Effective mass along ∇x from the ground state's density, in a tetragonal lattice with space group P4₁22

In the infinite continuum, H = −∇² + (∇²√ρ)/√ρ has ground state √ρ, where

ρ = 1 + 0.3 C₁ + 0.4 C₂
C₁ = cos x + cos y
C₂ = sin x sin z − sin y cos z

The coordinates are the phases of the reciprocal basis vectors, in which ∇² = ∂x² + ∂y² + 1.5∂z². For small k along ∇x the lowest band is φ|k|². Bound φ = m/m*, which is also a mean-field condensate's superfluid fraction at this density.

Bounds are rounded outwards (lower ones down, upper ones up). Percentages come from the printed numbers.

For periodic u, the state √ρ exp(iκ(x + u)) has energy κ²J, where J = ⟨ρ|∇(x + u)|²⟩ is a mean over the cell. The best u is exact to order κ², so φ = min J. Subdividing the cell proves 0.17 ≤ ρ ≤ 1.83, so φ ≥ 0.17. By Cauchy–Schwarz, any conserved current also gives a lower bound. A uniform one gives φ ≥ 1/⟨1/ρ⟩ ≥ 0.77, and straight streamlines (Leggett) the mean of each line's harmonic mean, φ ≥ 0.89. At fixed x, ρ averages to 1 + 0.3 cos x, so the best u(x) gives the harmonic mean of that, φ ≤ 0.954.

Any u has a residual r = ∇·ρ∇(x + u), and correcting it would lower J by exactly ⟨r (−∇·ρ∇)⁻¹ r⟩. Replacing ρ there by its extremes puts the minimum between J − R/0.17 and J − R/1.83, where R = ⟨r (−∇²)⁻¹ r⟩. These ten waves are needed, with −∇²f = tf:

wave | t | mean square
f₁ = sin x | 1 | 1/2
f₂ = cos x sin z | 2.5 | 1/4
f₃ = sin z | 1.5 | 1/2
f₄ = sin x cos y | 2 | 1/4
f₅ = sin x sin y cos z | 3.5 | 1/8
f₆ = cos x cos y sin z | 3.5 | 1/8
f₇ = sin 2x | 4 | 1/2
f₈ = cos 2x sin z | 5.5 | 1/4
f₉ = cos x sin y sin 2z | 8 | 1/8
f₁₀ = sin 2x cos 2z | 10 | 1/4

∇x·∇C₁ = −f₁ and ∇x·∇C₂ = f₂. So u = 0 has r = −0.3 f₁ + 0.4 f₂ and R = 0.3²×(1/2)/1 + 0.4²×(1/4)/2.5 ≈ 0.06100, giving 0.641 ≤ φ ≤ 0.967, which gains nothing from below. Next vary u in f₁ and f₂.

−∇·(C₁∇f₁) = f₄ + f₇
−∇·(C₂∇f₁) = −f₅ − f₈
−∇·(C₁∇f₂) = (3/4) f₃ + (5/2) f₆ + (7/4) f₈
−∇·(C₂∇f₂) = (1/2) f₇ − 2 f₉ − (5/4) f₁₀

With coefficients c₁ and c₂, J = 1 + 0.3 c₁ − 0.2 c₂ + 0.5 c₁² + 0.625 c₂². Near its minimum, u = −0.3 f₁ + 0.16 f₂ has J ≈ 0.9390 and
r = −0.036 f₃ + 0.09 f₄ − 0.12 f₅ − 0.12 f₆ + 0.058 f₇ − 0.204 f₈ + 0.128 f₉ + 0.08 f₁₀.
Then R ≈ 0.00520 (its largest parts being 36% from f₈, 19% from f₄ and 9.9% from f₆), so 0.908 ≤ φ ≤ 0.937. The best u has the symmetry of ∇x·∇ρ, and all such waves up to a cutoff give:

symmetrized waves in u | J ≤ | φ ≥ | φ ≤ | width/(1 − φ) | time
5 with t ≤ 2.5 | 0.938 | 0.913 | 0.936 | 34% | 1 ms
12 with t ≤ 5.5 | 0.9338 | 0.9270 | 0.9331 | 9.0% | 0.9 ms
28 with t ≤ 10 | 0.9327 | 0.9302 | 0.9325 | 3.4% | 1 ms
64 with t ≤ 17.5 | 0.93216 | 0.93173 | 0.93212 | 0.57% | 2 ms
146 with t ≤ 30.5 | 0.932049 | 0.931997 | 0.932045 | 0.071% | 3 ms
323 with t ≤ 52 | 0.9320351 | 0.9320297 | 0.9320346 | 0.0072% | 8 ms
548 with t ≤ 74 | 0.93203368 | 0.93203285 | 0.93203360 | 0.0011% | 21 ms

So 1.07292269 ≤ m*/m ≤ 1.07292356. Second order in ρ − 1 gives 1 − 0.06100, which is provably too high, by about 10% of 1 − φ. Along ∇z, φ lies in [0.9458, 0.9459], so that direction is lighter.

Changing the modulation gives:

ρ | second order | certified φ
1 + 0.15 C₁ + 0.2 C₂ | 0.9848 | [0.9844, 0.9845]
1 + 0.4 C₂ | 0.9840 | [0.9834, 0.9835]
1 + 0.3 C₁ | 0.9550 | [0.9526, 0.9527]